Josephson-coupled rotors on a tree of six sites

Each site has an angle θᵢ of period 2π, with Lᵢ = −i∂/∂θᵢ and θᵢⱼ = θᵢ − θⱼ. Enclose the lowest eigenvalue E₀ of
  (a) H = 3L₁² + L₂² + 2L₃² + 3L₄² + 2L₅² + 3L₆² − 8 cos θ₁₂ − 40 cos θ₂₃ − 12 cos θ₃₄ − 40 cos θ₃₅ − 40 cos θ₅₆
  (b) H = 3L₁² + 3L₂² + L₃² + 3L₄² + 3L₅² + 3L₆² − 16 cos θ₁₂ − 12 cos θ₂₃ − 8 cos θ₃₄ − 12 cos θ₃₅ − 16 cos θ₅₆
  (c) H = 3L₁² + L₂² + 3L₃² + L₄² + L₅² + 3L₆² − 12 cos θ₁₂ − 12 cos θ₂₃ − 12 cos θ₃₄ − 12 cos θ₃₅ − 12 cos θ₅₆
  (d) H = L₁² + L₂² + L₃² + 3L₄² + L₅² + L₆² − 16 cos θ₁₂ − 60 cos θ₂₃ − 16 cos θ₃₄ − 60 cos θ₃₅ − 16 cos θ₅₆

Bounds are rounded outwards (lower ones down, upper ones up). Percentages come from the rounded numbers as printed.

(a) For positive ψ, the least value of Hψ/ψ is a lower bound (Barta). Take ln ψ = (1/2) cos θ₁₂ + 2 cos θ₂₃ + (1/2) cos θ₃₄ + (3/2) cos θ₃₅ + (3/2) cos θ₅₆. With aᵢⱼ for its coefficients and sᵢ = Σⱼ aᵢⱼ, Lᵢ²ψ/ψ = Σⱼ aᵢⱼ cos θᵢⱼ − (Σⱼ aᵢⱼ sin θᵢⱼ)², and by Cauchy–Schwarz the square is at most sᵢΣⱼ aᵢⱼ sin²θᵢⱼ. The sites have s = 1/2, 5/2, 4, 1/2, 3, 3/2. For H = Σ CᵢLᵢ² − Σ Jᵢⱼ cos θᵢⱼ, a bond with cosine c then contributes at least −aᵢⱼ(Cᵢsᵢ + Cⱼsⱼ)(1 − c²) − [Jᵢⱼ − aᵢⱼ(Cᵢ + Cⱼ)]c:
  1–2: −2(1 − c²) − 6c ≥ −6, at c = 1
  2–3, 3–5: −21(1 − c²) − 34c ≥ −730/21, at c = 17/21
  3–4: −(19/4)(1 − c²) − (19/2)c ≥ −19/2, at c = 1
  5–6: −(63/4)(1 − c²) − (65/2)c ≥ −65/2, at c = 1
Adding the minima, E₀ ≥ −2468/21 ≥ −117.5239.

For an upper bound, take cos⁴(θ₁₂/2) cos¹⁰(θ₂₃/2) cos⁴(θ₃₄/2) cos⁸(θ₃₅/2) cos⁸(θ₅₆/2). These bonds form a tree, so their angles are independent. A power n has ⟨cos θ⟩ = n/(n + 1), and adds n²/(8n − 4) to ⟨L²⟩ at each end. So ⟨H⟩ = 4·(4/7) + 3·(25/19) + 5·(4/7) + 4·(16/15) + 5·(16/15) − 8·(4/5) − 40·(10/11) − 12·(4/5) − 40·(8/9) − 40·(8/9) ≤ −104.7845.

Hence −117.5239 ≤ E₀ ≤ −104.7845, a gap of 36% of the trial energy's height above the classical minimum (140 − 104.7845 = 35.2155).

(b) Take ln ψ = cos θ₁₂ + (1/2) cos θ₂₃ + cos θ₃₄ + (1/2) cos θ₃₅ + cos θ₅₆. The sites have s = 1, 3/2, 2, 1, 3/2, 1. The bonds give
  1–2, 5–6: −(15/2)(1 − c²) − 10c ≥ −65/6, at c = 2/3
  2–3, 3–5: −(13/4)(1 − c²) − 10c ≥ −10, at c = 1
  3–4: −5(1 − c²) − 4c ≥ −29/5, at c = 2/5
Adding the minima, E₀ ≥ −712/15 ≥ −47.4667.

For an upper bound, take cos⁴(θ₁₂/2) cos⁴(θ₂₃/2) cos⁴(θ₃₄/2) cos⁴(θ₃₅/2) cos⁴(θ₅₆/2). So ⟨H⟩ = 6·(4/7) + 4·(4/7) + 4·(4/7) + 4·(4/7) + 6·(4/7) − 16·(4/5) − 12·(4/5) − 8·(4/5) − 12·(4/5) − 16·(4/5) = −1312/35 ≤ −37.4857.

Hence −47.4667 ≤ E₀ ≤ −37.4857, a gap of 38% of the trial energy's height above the classical minimum (64 − 37.4857 = 26.5143).

(c) Take ln ψ = cos θ₁₂ + (1/2) cos θ₂₃ + cos θ₃₄ + (1/2) cos θ₃₅ + cos θ₅₆. The sites have s = 1, 3/2, 2, 1, 3/2, 1. The bonds give
  1–2, 5–6: −(9/2)(1 − c²) − 8c ≥ −145/18, at c = 8/9
  2–3, 3–5: −(15/4)(1 − c²) − 10c ≥ −10, at c = 1
  3–4: −7(1 − c²) − 8c ≥ −65/7, at c = 4/7
Adding the minima, E₀ ≥ −2860/63 ≥ −45.3969.

For an upper bound, take cos⁴(θ₁₂/2) cos⁴(θ₂₃/2) cos⁴(θ₃₄/2) cos⁴(θ₃₅/2) cos⁴(θ₅₆/2). So ⟨H⟩ = 4·(4/7) + 4·(4/7) + 4·(4/7) + 4·(4/7) + 4·(4/7) − 12·(4/5) − 12·(4/5) − 12·(4/5) − 12·(4/5) − 12·(4/5) = −256/7 ≤ −36.5714.

Hence −45.3969 ≤ E₀ ≤ −36.5714, a gap of 38% of the trial energy's height above the classical minimum (60 − 36.5714 = 23.4286).

(d) Take ln ψ = (3/2) cos θ₁₂ + (5/2) cos θ₂₃ + cos θ₃₄ + (5/2) cos θ₃₅ + (3/2) cos θ₅₆. The sites have s = 3/2, 4, 6, 1, 4, 3/2. The bonds give
  1–2, 5–6: −(33/4)(1 − c²) − 13c ≥ −1765/132, at c = 26/33
  2–3, 3–5: −25(1 − c²) − 55c ≥ −55, at c = 1
  3–4: −9(1 − c²) − 12c ≥ −13, at c = 2/3
Adding the minima, E₀ ≥ −9883/66 ≥ −149.7425.

For an upper bound, take cos⁸(θ₁₂/2) cos¹⁴(θ₂₃/2) cos⁴(θ₃₄/2) cos¹⁴(θ₃₅/2) cos⁸(θ₅₆/2). So ⟨H⟩ = 2·(16/15) + 2·(49/27) + 4·(4/7) + 2·(49/27) + 2·(16/15) − 16·(8/9) − 60·(14/15) − 16·(4/5) − 60·(14/15) − 16·(8/9) ≤ −139.4328.

Hence −149.7425 ≤ E₀ ≤ −139.4328, a gap of 36% of the trial energy's height above the classical minimum (168 − 139.4328 = 28.5672).